Gap of an XYZ ferromagnet at its factorizing field on the honeycomb lattice with a site on every edge

Spins ½ sit on the honeycomb lattice with a site on every edge (each corner site has 3 neighbours; each edge site has 2 neighbours). H sums a term h over the bonds: P + (1/2)Q, where P projects on |↑↑⟩ − 2|↓↓⟩ and Q on the singlet. Bound the least nonzero level Δ in the limit of large tori.

All bounds are rounded outwards (lower ones down, upper ones up). The percentage width comes from the printed bounds.

In Pauli matrices, h = 3/8 − (13/40)XX′ + (3/40)YY′ + (1/8)ZZ′ − (3/20)(Z + Z′). The two uniform products of |↑⟩ ± (√2/2)|↓⟩ have zero energy, and overlap by 1/3 per site.

Upper bounds. Call one ground state's spin 0 and the orthogonal spin 1. Then h gives 01 the energy 13/20 and 11 the energy 1/5, with amplitude 3/20 for 01 ↔ 10 and −√2/5 for 01 ↔ 11. Waves of a few flips become orthogonal to both ground states on large tori. One flip spread evenly over all sites costs 12/5 × 4/5 = 48/25. The normalized uniform waves of one flip on corner sites, one flip on edge sites and two on bonds have the matrix [[39/20,3√6/20,−√6/5], [3√6/20,13/10,−2/5], [−√6/5,−2/5,43/20]], whose lowest level gives Δ ≤ 1.10. The best one-flip Bloch wave found gives Δ ≤ 1.14. Bloch waves of all configurations within 1, 2, 3, 4 moves of one flip (11, 29, 81, 249 per cell, 0.05 s) give 1.10, 1.07, 1.06, 1.05, and 71.8% of the best one's weight is on single flips. Allowing up to 5 moves gains nothing in the first 3 digits.

Lower bounds come from H² ≥ γH. In H², products of disjoint bonds are ≥ 0, and adjacent ones obey {h,h′} ≥ −c(h + h′), with c set by the worse parity sector of three spins:
on ↓↑↑, ↑↓↑, ↑↑↓, ↓↓↓: h + h′ = [[9,−5,0,−8], [−5,10,−5,0], [0,−5,9,−8], [−8,0,−8,32]]/20, {h,h′} = [[40,−45,89,−168], [−45,50,−45,80], [89,−45,40,−168], [−168,80,−168,512]]/400, c = 49/180
Also (1/2)h ≤ h² ≤ h. So each bond is left with γ = 1/2 − 3 × 49/180 ≈ −0.32, which proves nothing.

Knabe's argument squares the star of bonds at each site, which counts each adjacent pair once and each h² twice. The star of 3 at corner sites has gap ≥ 0.505 (a root of 50x³ − 250x² + 357x − 123) and the star of 2 at edge sites has gap 9/20. Then each bond is left with γ = 0.505 + 0.45 − 1 ≈ −0.045, which proves nothing.

A semidefinite program instead splits H² − γH, sharing out its nearby products and each P and Q among clusters so that every cluster's operator is ≥ 0:
clusters added | shapes so far | unknown weights | Δ ≥ | seconds
three connected sites | 2 | 4 | fails (≈ −0.094) | 0.01
a site with its neighbours and all their mutual bonds | 3 | 7 | 0.244 | 0.02
all connected sets of 4 | 4 | 16 | 0.281 | 0.03
all connected sets of 5 | 7 | 42 | 0.325 | 0.07
Without the products of disjoint bonds, the last row would give 0.275.

So 0.325 ≤ Δ ≤ 1.05, a width of 69% of the upper bound.